Local energies for Rydberg atoms with blockade on a graph of six sites and seven bonds

The bonds ⟨ij⟩ are 1–2, 1–3, 2–3, 3–4, 3–5, 4–6, 5–6. Each atom is 0 or 1 (excited, at energy δ), and bonded atoms are never both excited. Each allowed flip has amplitude −g. Enclose the lowest eigenvalue E₀ for
  (a) g = 3 on site 3 and 2 elsewhere; δ = −4 on site 3 and 1 elsewhere
  (b) g = 2; δ = −3
  (c) g = 2 on sites 1, 2 and 3 elsewhere; δ = −1 on sites 1, 2, 2 on sites 3, 6 and 1 elsewhere

Bounds are rounded outwards (lower ones down, upper ones up). Percentages come from the rounded numbers as printed.

(a) No off-diagonal element is positive, so by Perron–Frobenius some ground state is nonnegative and has every symmetry. Up to the site permutations (1 2) and (4 5), the amplitudes (with their weights) are ψ₁ on 000000 (1), ψ₂ on 100000 (2), ψ₃ on 001000 (1), ψ₄ on 000100 (2), ψ₅ on 000001 (1), ψ₆ on 100100 (4), ψ₇ on 100001 (2), ψ₈ on 001001 (1), ψ₉ on 000110 (1), ψ₁₀ on 100110 (2). The weight w counts the configurations that share an amplitude. H is symmetric for the squared norm Σ wψ², and ⟨H⟩ = Σ wψ(Hψ)/Σ wψ². On the amplitudes, H acts as
  (Hψ)₁ = −4ψ₂ − 3ψ₃ − 4ψ₄ − 2ψ₅
  (Hψ)₂ = −2ψ₁ + ψ₂ − 4ψ₆ − 2ψ₇
  (Hψ)₃ = −3ψ₁ − 4ψ₃ − 2ψ₈
  (Hψ)₄ = −2ψ₁ + ψ₄ − 4ψ₆ − 2ψ₉
  (Hψ)₅ = −2ψ₁ + ψ₅ − 4ψ₇ − 3ψ₈
  (Hψ)₆ = −2ψ₂ − 2ψ₄ + 2ψ₆ − 2ψ₁₀
  (Hψ)₇ = −2ψ₂ − 2ψ₅ + 2ψ₇
  (Hψ)₈ = −2ψ₃ − 3ψ₅ − 3ψ₈
  (Hψ)₉ = −4ψ₄ + 2ψ₉ − 4ψ₁₀
  (Hψ)₁₀ = −4ψ₆ − 2ψ₉ + 3ψ₁₀
The row sums are −13, −7, −9, −7, −8, −4, −2, −8, −6, −3, so E₀ ≥ −13 (Gershgorin).

For any positive ψ, the lowest level is a weighted average of the entry-by-entry ratios Hψ/ψ, as the overlap of ψ with that nonnegative ground state shows. So the least ratio is a lower bound (Barta), while ⟨H⟩ is an upper bound. ψ = (5, 2, 6, 2, 3, 1, 1, 4, 2, 1) gives Hψ = (−40, −14, −47, −16, −23, −8, −8, −33, −8, −5), with ratios of about −8, −7, −7.83, −8, −7.67, −8, −8, −8.25, −4, −5. The least gives E₀ ≥ −33/4 = −8.25, and ⟨H⟩ = (−200 − 56 − 282 − 64 − 69 − 32 − 16 − 132 − 16 − 10)/(25 + 8 + 36 + 8 + 9 + 4 + 2 + 16 + 4 + 2) = −877/114 ≤ −7.6929.

ψ = (15, 6, 18, 6, 9, 3, 3, 13, 4, 2) gives Hψ = (−120, −42, −143, −44, −72, −22, −24, −102, −24, −14), with ratios of about −8, −7, −7.94, −7.33, −8, −7.33, −8, −7.85, −6, −7. The least gives E₀ ≥ −8, and ⟨H⟩ = (−1800 − 504 − 2574 − 528 − 648 − 264 − 144 − 1326 − 96 − 56)/(225 + 72 + 324 + 72 + 81 + 36 + 18 + 169 + 16 + 8) = −7940/1021 ≤ −7.7766.

Hence −8 ≤ E₀ ≤ −7.7766, a gap of 5.9% of the trial energy's depth below the best unsymmetrized configuration (at −4). Numerically (uncertified) E₀ ≈ −7.8090, so the lower bound has 85% of the slack.

(b) Now
  (Hψ)₁ = −4ψ₂ − 2ψ₃ − 4ψ₄ − 2ψ₅
  (Hψ)₂ = −2ψ₁ − 3ψ₂ − 4ψ₆ − 2ψ₇
  (Hψ)₃ = −2ψ₁ − 3ψ₃ − 2ψ₈
  (Hψ)₄ = −2ψ₁ − 3ψ₄ − 4ψ₆ − 2ψ₉
  (Hψ)₅ = −2ψ₁ − 3ψ₅ − 4ψ₇ − 2ψ₈
  (Hψ)₆ = −2ψ₂ − 2ψ₄ − 6ψ₆ − 2ψ₁₀
  (Hψ)₇ = −2ψ₂ − 2ψ₅ − 6ψ₇
  (Hψ)₈ = −2ψ₃ − 2ψ₅ − 6ψ₈
  (Hψ)₉ = −4ψ₄ − 6ψ₉ − 4ψ₁₀
  (Hψ)₁₀ = −4ψ₆ − 2ψ₉ − 9ψ₁₀
The row sums are −12, −11, −7, −11, −11, −12, −10, −10, −14, −15, so E₀ ≥ −15.

ψ = (2, 2, 1, 3, 1, 3, 1, 1, 5, 6) gives Hψ = (−24, −24, −9, −35, −13, −40, −12, −10, −66, −76), with ratios of about −12, −12, −9, −11.67, −13, −13.33, −12, −10, −13.2, −12.67. The least gives E₀ ≥ −40/3 ≥ −13.3334, and ⟨H⟩ = (−48 − 96 − 9 − 210 − 13 − 480 − 24 − 10 − 330 − 912)/(4 + 8 + 1 + 18 + 1 + 36 + 2 + 1 + 25 + 72) = −533/42 ≤ −12.6904.

ψ = (5, 5, 2, 7, 3, 8, 3, 2, 13, 15) gives Hψ = (−58, −63, −20, −89, −35, −102, −34, −22, −166, −193), with ratios of about −11.6, −12.6, −10, −12.71, −11.67, −12.75, −11.33, −11, −12.77, −12.87. The least gives E₀ ≥ −193/15 ≥ −12.8667, and ⟨H⟩ = (−290 − 630 − 40 − 1246 − 105 − 3264 − 204 − 44 − 2158 − 5790)/(25 + 50 + 4 + 98 + 9 + 256 + 18 + 4 + 169 + 450) ≤ −12.7156.

Hence −12.8667 ≤ E₀ ≤ −12.7156, a gap of 4.1% of the trial energy's depth below the best unsymmetrized configuration (at −9). Numerically E₀ ≈ −12.7459, so the lower bound has 80% of the slack.

(c) Now
  (Hψ)₁ = −4ψ₂ − 3ψ₃ − 6ψ₄ − 3ψ₅
  (Hψ)₂ = −2ψ₁ − ψ₂ − 6ψ₆ − 3ψ₇
  (Hψ)₃ = −3ψ₁ + 2ψ₃ − 3ψ₈
  (Hψ)₄ = −3ψ₁ + ψ₄ − 4ψ₆ − 3ψ₉
  (Hψ)₅ = −3ψ₁ + 2ψ₅ − 4ψ₇ − 3ψ₈
  (Hψ)₆ = −3ψ₂ − 2ψ₄ − 3ψ₁₀
  (Hψ)₇ = −3ψ₂ − 2ψ₅ + ψ₇
  (Hψ)₈ = −3ψ₃ − 3ψ₅ + 4ψ₈
  (Hψ)₉ = −6ψ₄ + 2ψ₉ − 4ψ₁₀
  (Hψ)₁₀ = −6ψ₆ − 2ψ₉ + ψ₁₀
The row sums are −16, −12, −4, −9, −8, −8, −4, −2, −8, −7, so E₀ ≥ −16.

ψ = (6, 4, 2, 4, 3, 3, 2, 2, 3, 3) gives Hψ = (−55, −40, −20, −35, −26, −29, −16, −7, −30, −21), with ratios of about −9.17, −10, −10, −8.75, −8.67, −9.67, −8, −3.5, −10, −7. The least gives E₀ ≥ −10, and ⟨H⟩ = (−330 − 320 − 40 − 280 − 78 − 348 − 64 − 14 − 90 − 126)/(36 + 32 + 4 + 32 + 9 + 36 + 8 + 4 + 9 + 18) = −845/94 ≤ −8.9893.

ψ = (18, 13, 6, 12, 8, 9, 6, 4, 9, 7) gives Hψ = (−166, −121, −54, −105, −74, −84, −49, −26, −82, −65), with ratios of about −9.22, −9.31, −9, −8.75, −9.25, −9.33, −8.17, −6.5, −9.11, −9.29. The least gives E₀ ≥ −28/3 ≥ −9.3334, and ⟨H⟩ = (−2988 − 3146 − 324 − 2520 − 592 − 3024 − 588 − 104 − 738 − 910)/(324 + 338 + 36 + 288 + 64 + 324 + 72 + 16 + 81 + 98) = −4978/547 ≤ −9.1005.

Hence −9.3334 ≤ E₀ ≤ −9.1005, a gap of 2.9% of the trial energy's depth below the best unsymmetrized configuration (at −1). Numerically E₀ ≈ −9.1153, so the lower bound has 94% of the slack.